⁴⁷V in the f7/2–p3/2 shell model with a quadrupole force

⁴⁷V is modelled as three protons and four neutrons outside an inert ⁴⁰Ca core, in the finite basis of the orbits 0f7/2 and 1p3/2 at ε = 0 and 2.1 MeV. They interact only through the force −0.12 MeV·(r₁r₂/b²)² P₂(cos θ₁₂) between distinct nucleons, for oscillator orbitals of length b. Bound the ground-state energy E, the lowest of 9,168 levels.

Bounds are rounded outwards (lower ones down, upper ones up). Gaps come from the printed numbers, and each set of other percentages is rounded to sum to 100%, counting any unlisted rest.

Diagonal elements of the interaction V, in MeV:
f7/2–f7/2, J = 0…7: −0.58, −0.47, −0.27, −0.03, 0.19, 0.30, 0.19, −0.27
f7/2–p3/2, J = 2…5: −0.33, 0.05, 0.49, −0.59 (T = 0) and −0.36, 0.18, 0.12, 0.27 (T = 1)
p3/2–p3/2, J = 0…3: −0.49, −0.10, 0.29, −0.10
Between J = 0 pairs in f7/2, p3/2, V ≈ [−0.58, −0.61; −0.61, −0.49].

Average over all determinants of protons (f7/2)³, neutrons (f7/2)⁴. Pair counts times means of the unrounded V, isospin 0 then 1, are 6.75·(−0.0643) + 14.25·0.0827 for f7/2–f7/2. With Σε = 0, this centroid gives E ≤ 0.75.

H is the sum over 21 pairs of V + (ε₁ + ε₂)/6, whose lowest eigenvalues, with their (J, T), are at least −0.911 (0, 1), −0.691 (1, 0), −0.562 (2, 1) and −0.539 (5, 0). So E ≥ 21·(−0.911) ≥ −19.14. By Sasaki's bound one pair state holds at most (7 − 1)/2 = 3 pairs, so filling the multiplets gives E ≥ 9·(−0.911) + 9·(−0.691) + 3·(−0.562) ≥ −16.11.

Minimizing ⟨H⟩ over two-body density matrices that obey necessary conditions gives a lower bound. Coupled to good angular momentum, the matrix has 30 entries, with ⟨T²⟩ ≥ 3/4. D, Q and G require ⟨O†O⟩ ≥ 0 for O = aa, a†a† and a†a, and T1 and T2 require ⟨O†O + OO†⟩ ≥ 0 for a†a†a† and a†a†a, in blocks labelled by the rank and isospin of O. Where a row's optimum clearly violates a block not yet imposed, one is named.
conditions | blocks, largest size | E ≥ | gap | violated eigenvalue | time
D | 12, 3 | −19.13 | 256% | G(1, 0): −1.7 | 20 ms
DQ | 24, 3 | −19.13 | 256% | G(1, 0): −1.7 | 30 ms
DG | 28, 4 | −7.41 | 46% | T2(3/2, 1/2): −0.11 | 40 ms
DQG | 40, 4 | −7.41 | 46% | T2(3/2, 1/2): −0.11 | 40 ms
+T1 | 58, 12 | −7.41 | 46% | T2(3/2, 1/2): −0.11 | 90 ms
+T2 | 79, 34 | −6.19 | 24% | – | 0.2 s
From above, Hartree–Fock (0.1 s) gives −3.94 and diagonalization (9,168 states, 0.3 s) gives −4.83. So −6.19 ≤ E ≤ −4.83 MeV, with the lower bound from the +T2 row, whose own certificate isn't printed. Gaps to that upper bound are shares of 5.58 MeV, the trial state's gain below the centroid.

In the trial state, the DQG certificate's squares make up its gap of 2.58 MeV (D 55%, G 45%). Of its 16 G blocks, these matter most. Listed, from unrounded values, are the lowest eigenvalue at the DQ optimum, the MeV lost if the block is dropped, its squares' value in the trial state, and the main transitions in its leading square.
block | eigenvalue | loss | value | transitions
(1, 0) | −1.69 | 3.0 | 0.14 | 100% f7/2→f7/2
(1, 1) | −0.34 | 0.26 | 0.23 | 68% f7/2→f7/2, 32% p3/2→p3/2
(3, 0) | −1.69 | 0.19 | 0.37 | 52% p3/2→f7/2, 30% p3/2→p3/2, 15% f7/2→f7/2
(3, 1) | −0.34 | 0.043 | 0.35 | 50% p3/2→p3/2, 30% p3/2→f7/2, 16% f7/2→f7/2
(5, 0) | −1.69 | 0.017 | 0.07 | 65% p3/2→f7/2, 19% f7/2→f7/2, 16% f7/2→p3/2

The orbits' occupations (uncertified), and the number of pairs in the fullest J = 0 isotriplet, with I the total spin:
optimum | f7/2 | p3/2 | pairs | ⟨I²⟩
DQ | 5.40 | 1.60 | 21.00 | −455.5
DQG | 5.56 | 1.44 | 0.20 | 4.3
+T1 | 5.56 | 1.44 | 0.20 | 4.3
+T2 | 5.94 | 1.06 | 1.47 | 0.9
Hartree–Fock | 6.00 | 1.00 | 0.86 | 27.4
diagonalization | 5.91 | 1.09 | 1.08 | 3.8

With ⟨H⟩ ≤ −4.83 added, the last rung proves that the lowest state has, on average, 4.76 to 6.78 nucleons in f7/2 and 0.22 to 2.24 in p3/2. So f7/2 holds at least 0.22 fewer than the 7 of simple filling.